Weighted clusters for the SU(4) Heisenberg model on a modulated simple cubic lattice, J = (1, 0.6, 0.3, 0.5)

SU(4) spins, each with four colours, sit on an infinite simple cubic lattice with a periodic pattern of couplings. Its 3D cell has eight sites (A1 to A8), and A7(0,−1,0) is A7 shifted by (0,−1,0) cells. Each cell's 24 bonds form four symmetry classes:
class 1, J₁ = 1: A1–A5, A2–A3, A4–A7(0,−1,0), A6–A8(0,1,0) (making dimers)
class 2, J₂ = 0.6: A1–A2, A1–A2(0,1,0), A3–A5, A3–A5(0,−1,0), A4–A8, A4–A8(0,0,−1), A6–A7, A6–A7(0,0,1) (making chains)
class 3, J₃ = 0.3: A1–A5(0,0,1), A2–A3(0,0,1), A4–A7, A6–A8 (making dimers)
class 4, J₄ = 0.5: A1–A4(1,0,1), A1–A6, A2–A7(1,−1,1), A2–A8, A3–A4, A3–A6(1,−1,0), A5–A7, A5–A8(1,0,0) (making chains)
H = Σ J Pᵢⱼ counts each bond once. Pᵢⱼ swaps two sites' colours. Bound the ground-state energy per site, e.

Bounds are rounded outwards (lower ones down, upper ones up). Unless stated otherwise, gaps and percentages come from the printed numbers.

Let p₁, p₂, p₃, p₄ be the means of ⟨P⟩ over each class. Then e = 0.5 p₁ + 0.6 p₂ + 0.15 p₃ + 0.5 p₄. The contents of Young diagrams with at most four rows show p₁ ≥ −1 on a bond, p₁ + 2p₂ + p₃ ≥ −3 on a four-arm star (A1, A2, A5, A2(0,1,0), A5(0,0,1)), p₁ + 2p₂ + 2p₄ ≥ −3 on a five-arm star (A1, A2, A5, A6, A2(0,1,0), A4(1,0,1)) and p₁ + 2p₂ + p₃ + 2p₄ ≥ −3 on a six-arm star (A1, A2, A5, A6, A2(0,1,0), A5(0,0,1), A4(1,0,1)). Multiplying by 0.2, 0.05, 0.15 and 0.1 and summing gives e ≥ −1.1000.

Any state bounds e from above. These repeat a unit along the given cell vectors, perhaps with commuting or disjoint gates on top, so that interval arithmetic can evaluate them on the infinite lattice.
optimized unit | repeated by | e ≤
eight unentangled spins | (1,0,0) (0,1,0) (0,0,1) | 10⁻⁶
one 8-site cluster | (1,0,0) (0,1,0) (0,0,1) | −0.6112
one 8-site cluster joined by four 2-site gates | (1,0,0) (0,1,0) (0,0,1) | −0.6112

For Anderson's cluster bound, spread one cell's total couplings, 4 for p₁, 4.8 for p₂, 1.2 for p₃ and 4 for p₄, over the matching terms in a cluster, to make an operator W. Averaged over its symmetry copies, ⟨W⟩ = 8e in the ground state, so e ≥ λ/8 for its lowest eigenvalue λ. The weights can be tuned, and other terms added with weights that cancel over equivalent places, since neither changes that average. These are three of 16 clusters tried with tuned weights, each the best trade-off of bound and simplicity in its size range, except II, picked as a weaker contrast:
I, a class-2 bond with six of its ten neighbours: A1, A2, A3, A5, A6, A8, A1(0,−1,0), A2(0,1,0)
II, a class-3 bond with six of its ten neighbours: A1, A5(0,0,1), A5, A1(0,0,1), A6, A7(0,0,1), A4(1,0,1), A8(1,0,1)
III, a square with six of its 16 neighbours: A1, A2, A8, A6, A3, A5, A4, A7, A1(0,−1,0), A2(0,1,0)

The table has certified lower bounds on e, with the number of free weights in brackets. The gap is from a row's best bound to the best trial state's energy, relative to 1.0487, that state's depth below the infinite-temperature energy 0.4375.
cluster | sites | bonds by class | equal weights | tuned weights | added pair terms | added three-site terms | gap | seconds
I | 8 | 2+4+1+2 | −1.3005 | −1.1892 (2) | −1.1543 (4) | −1.1473 (7) | 51% | 0.6
II | 8 | 2+2+1+4 | −1.3337 | none free | none free | none free | 69% | 0.1
III | 10 | 2+6+2+4 | −1.1854 | −1.1063 (5) | −1.0892 (10) | not run | 46% | 6
On III, tuned weights close 14% of the gap from −1.1854 and added pair terms 3.0%.

Number the sites of III from 1 to 10. Each row's terms share its weight evenly.
for | terms | equal weight | mean in a ground state of that W | tuned weight
p₁ | 1–6, 2–5 | 4 | −0.935 | 4
p₂ | 1–2 | 0.8 | −0.116 | 2
p₂ | 1–10, 2–9 | 1.6 | −0.340 | 1.8
p₂ | 3–7, 4–8 | 1.6 | −0.926 | 0.3
p₂ | 5–6 | 0.8 | −0.197 | 0.7
p₃ | 3–4 | 0.6 | −0.275 | 0.9
p₃ | 7–8 | 0.6 | −0.268 | 0.3
p₄ | 1–4, 2–3 | 2 | −0.769 | 2.3
p₄ | 5–7, 6–8 | 2 | −0.801 | 1.7
Equal weights let p₂ be −0.926 on 3–7 but −0.116 on the equivalent 1–2. Tuning gives these two terms the weights 0.15 and 2.0, and both means become −0.433 in a mixture of the tuned W's lowest states. For the Young diagrams [3,3,2,2], [4,2,2,2], [3,3,3,1], [4,3,2,1], [5,2,2,1], W's lowest levels are −8.8521, −8.7937, −8.0481, −8.0250, −7.8740, and no other sector goes below the least of them. With these rounded weights, interval Cholesky factorization proves W ≥ −8.8521, so e ≥ −1.1066. The table's −1.1063 comes from a separate certificate, with the weights tuned to seven decimals.

That optimum still tells apart operators that the lattice makes equivalent. Added terms equalize the sets (a), (b) and (c) in turn, each the best of up to four tried, using four of the five further free weights.
set | added terms | mean just before its turn | weight
(a) | P on 1–8, 2–7 | −0.155 | 0.95
(a) | P on 3–5, 4–6 | −0.367 | −0.95
(a) | P on 3–9, 4–10 | −0.157 | 0
(b) | P on 1–5, 2–6 | 0.008 | 0.24
(b) | P on 5–9, 6–10 | −0.201 | −0.24
(c) | P on 1–7, 2–8 | 0.562 | 0.39
(c) | P on 3–6, 4–5 | 0.494 | −0.39
The nine earlier weights are now 4, 2.38, 2.09, 0.34, −0.01, 0.76, 0.44, 3.36, 0.64. With this rounding, W ≥ −8.7152, so e ≥ −1.0894, a gain of 0.0172. With unrounded weights, the three steps bring 65%, 25% and 10% of the gain. The table's −1.0892 comes from a separate certificate, with all ten free weights tuned to seven decimals.

The best lower bound is the table's entry for III with added pair terms, whose certificate isn't printed. So −1.0892 ≤ e ≤ −0.6112, which is 0.6112 to 1.0892 below the unentangled state's 0.
uncertified mean | optimum of cluster III | best trial state | difference × coefficient in e
p₁ | −0.8057 | −0.9198 | −0.0571
p₂ | −0.4076 | −0.3261 | 0.0489
p₃ | −0.6381 | 0.2500 | 0.1332
p₄ | −0.6922 | 0.0137 | 0.3530
The last column adds up to 0.4780, which is cluster III's gap.

Retuning cluster I, without added terms, at other values of J₄ gives these bounds, beside its uncertified means:
J₄ | e ≥ | p₁ | p₂ | p₃ | p₄
−0.1 | −1.0351 | −0.97 | −0.60 | −0.99 | 0.38
0.1 | −0.9976 | −0.98 | −0.59 | −0.95 | −0.08
0.3 | −1.0566 | −0.94 | −0.55 | −0.72 | −0.49
0.7 | −1.3665 | −0.69 | −0.47 | −0.59 | −0.93
0.9 | −1.5571 | −0.65 | −0.46 | −0.57 | −0.97
1.3 | −1.9486 | −0.62 | −0.46 | −0.55 | −0.99
Used as a trial state at another J₄, the original ground state has energy e + (p₄)(J₄ − 0.5), which can't be below that row's bound. Since e ≤ −0.6112, J₄ = −0.1 gives p₄ ≤ (−1.0351 + 0.6112)/(−0.6) ≤ 0.707.